Bounds on the pair-binding energy of a ring of 10 sites in the attractive Hubbard model

The 10 sites have one orbital each, and the 10 bonds are 1–2–…–10 and 1–10. The Hamiltonian is H = −t Σ hᵢⱼ + U Σ nᵢ↑nᵢ↓, where hᵢⱼ = Σσ (c†ᵢσ cⱼσ + h.c.) hops along a bond. Here t = 1 and U = −3, so energies are in units of t.

E(N) is the lowest energy of this finite lattice model with N electrons and any spin. We bound Δ = E(8) + E(6) − 2E(7).

Bounds are rounded outwards (lower ones down, upper ones up). Differences and percentages come from the printed numbers.

The one-electron levels are ±2, ±1.618 (twice) and ±0.618 (twice), so seven free electrons leave an open shell, with one in the two orbitals at −0.618.

energy | N = 6 | N = 7 | N = 8 | second difference
free electrons | −10.472 | −11.090 | −11.708 | 0.000
least interaction energy | −9 | −9 | −12 | −3
best determinant found (upper bounds) | −13.213 | −14.785 | −17.166 | −0.809
Lanczos vector (upper bounds) | −14.527 | −15.988 | −18.497 | −1.048

The Lanczos vectors have spins 0, 1/2 and 0. To prove Δ < 0, a lower bound on E(7) must exceed the mean of its neighbours' upper bounds, −16.512. For each N we minimize ⟨H⟩ over moments for which ⟨A†B⟩ is a positive semidefinite matrix and ⟨A†(Σnᵢ − N)⟩ = 0, averaging over the 20 permutations of the sites that preserve H, and verify the dual solution in interval arithmetic. For N = 7 every multiplet has a member with total Sᶻ = ½, so that is fixed too. At odd N, operators that lead to an impossible sector are set to annihilate the state. Rung 0 draws A and B from 1, cᵢσ, nᵢ, nᵢ↑nᵢ↓, cᵢ↑cᵢ↓ and the spins Sᵢ, and each later rung adds a family, all together with adjoints, spin-rotated images and i ↔ j.

rung | added | most moments | seconds | E(6) ≥ | E(7) ≥ | E(8) ≥ | Δ ≥ | Δ ≤
0 | – | 53 | 0.1 | −19.473 | −20.091 | −23.709 | −11.206 | 7.158
1 | nᵢ↓cᵢ↑ on the 10 sites | 73 | 0.2 | −15.169 | −17.034 | −19.290 | −2.483 | 1.044
2 | c†ⱼ↓cᵢ↑cᵢ↓ on the 10 bonds | 132 | 0.3 | −15.121 | −16.911 | −19.231 | −2.376 | 0.798
3 | nᵢcⱼ↑ on the 10 bonds | 219 | 0.5 | −14.773 | −16.484 | −18.832 | −1.629 | −0.056
4 | c†ᵢσ cⱼσ′ and cᵢσ cⱼσ′ on the 10 bonds | 312 | 0.7 | −14.769 | −16.479 | −18.819 | −1.612 | −0.066
5 | c†ₖ↓cᵢ↑cᵢ↓ on the 10 pairs i, k two bonds apart | 421 | 1.3 | −14.709 | −16.399 | −18.767 | −1.500 | −0.226
6 | nᵢcₖ↑ on the 10 pairs i, k two bonds apart | 548 | 2.1 | −14.656 | −16.324 | −18.727 | −1.407 | −0.376
7 | Sᶻᵢcⱼ↑ + S⁻ᵢcⱼ↓ on the 10 bonds | 714 | 3.7 | −14.629 | −16.277 | −18.690 | −1.343 | −0.470
8 | the spin-½ parts of c†cc, one factor per site, on the 10 connected triples | 1334 | 18 | −14.600 | −16.210 | −18.621 | −1.245 | −0.604

Rung 3 is the first to prove Δ < 0, so no chemical potential makes N = 7 the ground state. Moving one electron between two separate copies that hold 7 each lowers their total energy by 0.604 to 1.245. The last brackets on the three energies are 0.073, 0.222 and 0.124 wide, which makes that on Δ 0.641 wide, or 61% of the trial states' |Δ|.

Rung 8 gives these bounds when it is told less about the sector. With only the mean number fixed, it admits an equal mixture of 6 and 8 electrons, so no list of operators could prove Δ < 0.

rung 8 with | E(6) ≥ | E(7) ≥ | E(8) ≥ | Δ ≥ | Δ ≤
no condition on Sᶻ | −14.600 | −16.683 | −18.621 | −1.245 | 0.342
only ⟨Σnᵢ⟩ = N | −14.600 | −16.683 | −18.621 | −1.245 | 0.342

These are some of the last rung's uncertified moments, with the symmetry-averaged trial states' in brackets.

moment | N = 6 | N = 7 | N = 8
⟨n₁⟩ | 0.600 (0.600) | 0.700 (0.700) | 0.800 (0.800)
Σ⟨nᵢ↑nᵢ↓⟩ | 1.901 (1.875) | 2.139 (2.058) | 2.801 (2.792)

Around other electron numbers, rung 8 gives:

N | E(N) ≥ | E(N) ≤ | Δ ≥ | trial Δ | Δ ≤
3 | −6.973 | −6.842 | – | – | –
4 | −9.909 | −9.868 | 0.948 | 1.213 | 1.295
5 | −11.815 | −11.681 | −1.147 | −1.033 | −0.765
6 | −14.600 | −14.527 | 1.029 | 1.385 | 1.531
7 | −16.210 | −15.988 | −1.245 | −1.048 | −0.604
8 | −18.621 | −18.497 | 0.778 | 1.224 | 1.472
9 | −20.006 | −19.782 | −1.222 | −0.979 | −0.531
10 | −22.165 | −22.046 | 1.080 | 1.528 | 1.766
11 | −23.006 | −22.782 | – | – | –